Pair binding on a bow tie in the repulsive Hubbard model, over a range of U

The five sites have one orbital each, and the six bonds are 1–2–3, 4–5, 1–3, 1–4 and 1–5. The Hamiltonian is H = −t Σ hᵢⱼ + U Σ nᵢ↑nᵢ↓, where hᵢⱼ = Σσ (c†ᵢσ cⱼσ + h.c.) hops along a bond. Here t = 1, so energies are in units of t.

E(N) is the lowest energy of this finite model with N electrons, and Δ = E(8) + E(6) − 2E(7) is negative when a pair binds. What is its sign throughout 0.5 ≤ U ≤ 1.5?

Lower bounds are rounded down, intervals where Δ's sign is proved are rounded inwards, and those that contain a change of sign outwards. Percentages come from the printed intervals.

The one-electron levels are −2.562, −1, 1 (twice) and 1.562, so seven free electrons leave an open shell, with three in the two orbitals at 1. Values on a grid prove nothing in between, but each E is a minimum of functions linear in U, and so is concave. It therefore lies above the chord through any two lower bounds, between their points, and below the straight line ⟨H(U)⟩ of any one trial state, whose slope is that state's number of doubly occupied sites. The lower bounds below come from verified Cholesky factorizations (the numbers of multiplets are 100 for N = 6, 50 for N = 7 and 25 for N = 8; 0.2 s in all), and the lines from the lowest state at each point, rounded upwards.

U | E(6) ≥ | line above E(6) | E(7) ≥ | line above E(7) | E(8) ≥ | line above E(8)
0.5 | −4.3363 | −5.1047 + 1.5369U | −2.8807 | −4.1072 + 2.4532U | −1.4270 | −3.1085 + 3.3633U
0.6 | −4.1833 | −5.0968 + 1.5226U | −2.6360 | −4.1002 + 2.4405U | −1.0912 | −3.1024 + 3.3521U
0.8 | −3.8816 | −5.0772 + 1.4946U | −2.1504 | −4.0825 + 2.4152U | −0.4230 | −3.087 + 3.3301U
1 | −3.5855 | −5.0527 + 1.4674U | −1.6699 | −4.06 + 2.3902U | 0.2409 | −3.0681 + 3.3091U
1.2 | −3.2947 | −5.0238 + 1.4411U | −1.1943 | −4.0332 + 2.3659U | 0.9006 | −3.0461 + 3.2891U
1.25 | −3.2228 | −5.0159 + 1.4347U | −1.0762 | −4.0259 + 2.3599U | 1.0650 | −3.0402 + 3.2843U
1.28 | −3.1798 | −5.0111 + 1.4309U | −1.0054 | −4.0214 + 2.3563U | 1.1635 | −3.0366 + 3.2814U
1.295 | −3.1583 | −5.0087 + 1.429U | −0.9716 | −3.5615 + 2.0001U | 1.2127 | −3.0347 + 3.28U
1.5 | −2.8680 | −4.9732 + 1.4036U | −0.5616 | −3.5615 + 2.0001U | 1.8831 | −3.0084 + 3.2611U

The lines above the mean of E(6) and E(8) from U = 1 and 1.2 meet at U ≈ 1.09935, at a height of −1.4349. The rival chord, under E(7), is at −1.4336 there and clears both ends too, so Δ < 0 on that whole interval. Between U = 1.5 and 1.295, the chord under the mean of E(6) and E(8) minus the line −3.5615 + 2.0001U above E(7) goes from 0.0689 to −0.0014295, which gives Δ > 0 from 1.5 down to 1.2992. The points were chosen one at a time, each near the middle of a long stretch that was still open. Using every interval's chords and the lines from its two ends, they decide this much:

point added | proved | share of the range left open
0.5 and 1.5 | Δ < 0 on (0.5, 0.506); Δ > 0 on (1.323, 1.5) | 82%
1 | Δ < 0 on (0.5, 0.529) and (0.933, 1.013); Δ > 0 on (1.309, 1.5) | 70%
0.8 | Δ < 0 on (0.5, 0.553) and (0.718, 1.013); Δ > 0 on (1.309, 1.5) | 46%
1.2 | Δ < 0 on (0.5, 0.553) and (0.718, 1.209); Δ > 0 on (1.303, 1.5) | 26%
0.6 | Δ < 0 on (0.5, 1.209); Δ > 0 on (1.303, 1.5) | 9.4%
1.25 | Δ < 0 on (0.5, 1.258); Δ > 0 on (1.301, 1.5) | 4.3%
1.28 | Δ < 0 on (0.5, 1.287); Δ > 0 on (1.3, 1.5) | 1.3%
1.295 | Δ < 0 on (0.5, 1.2978); Δ > 0 on (1.2992, 1.5) | 0.14%

Δ changes sign somewhere in 1.2978 ≤ U ≤ 1.2992. Repulsion alone thus binds a pair here: at U = 1.28, two copies of the cluster gain at least 0.0051 (in units of t) by holding 6 and 8 electrons instead of 7 each.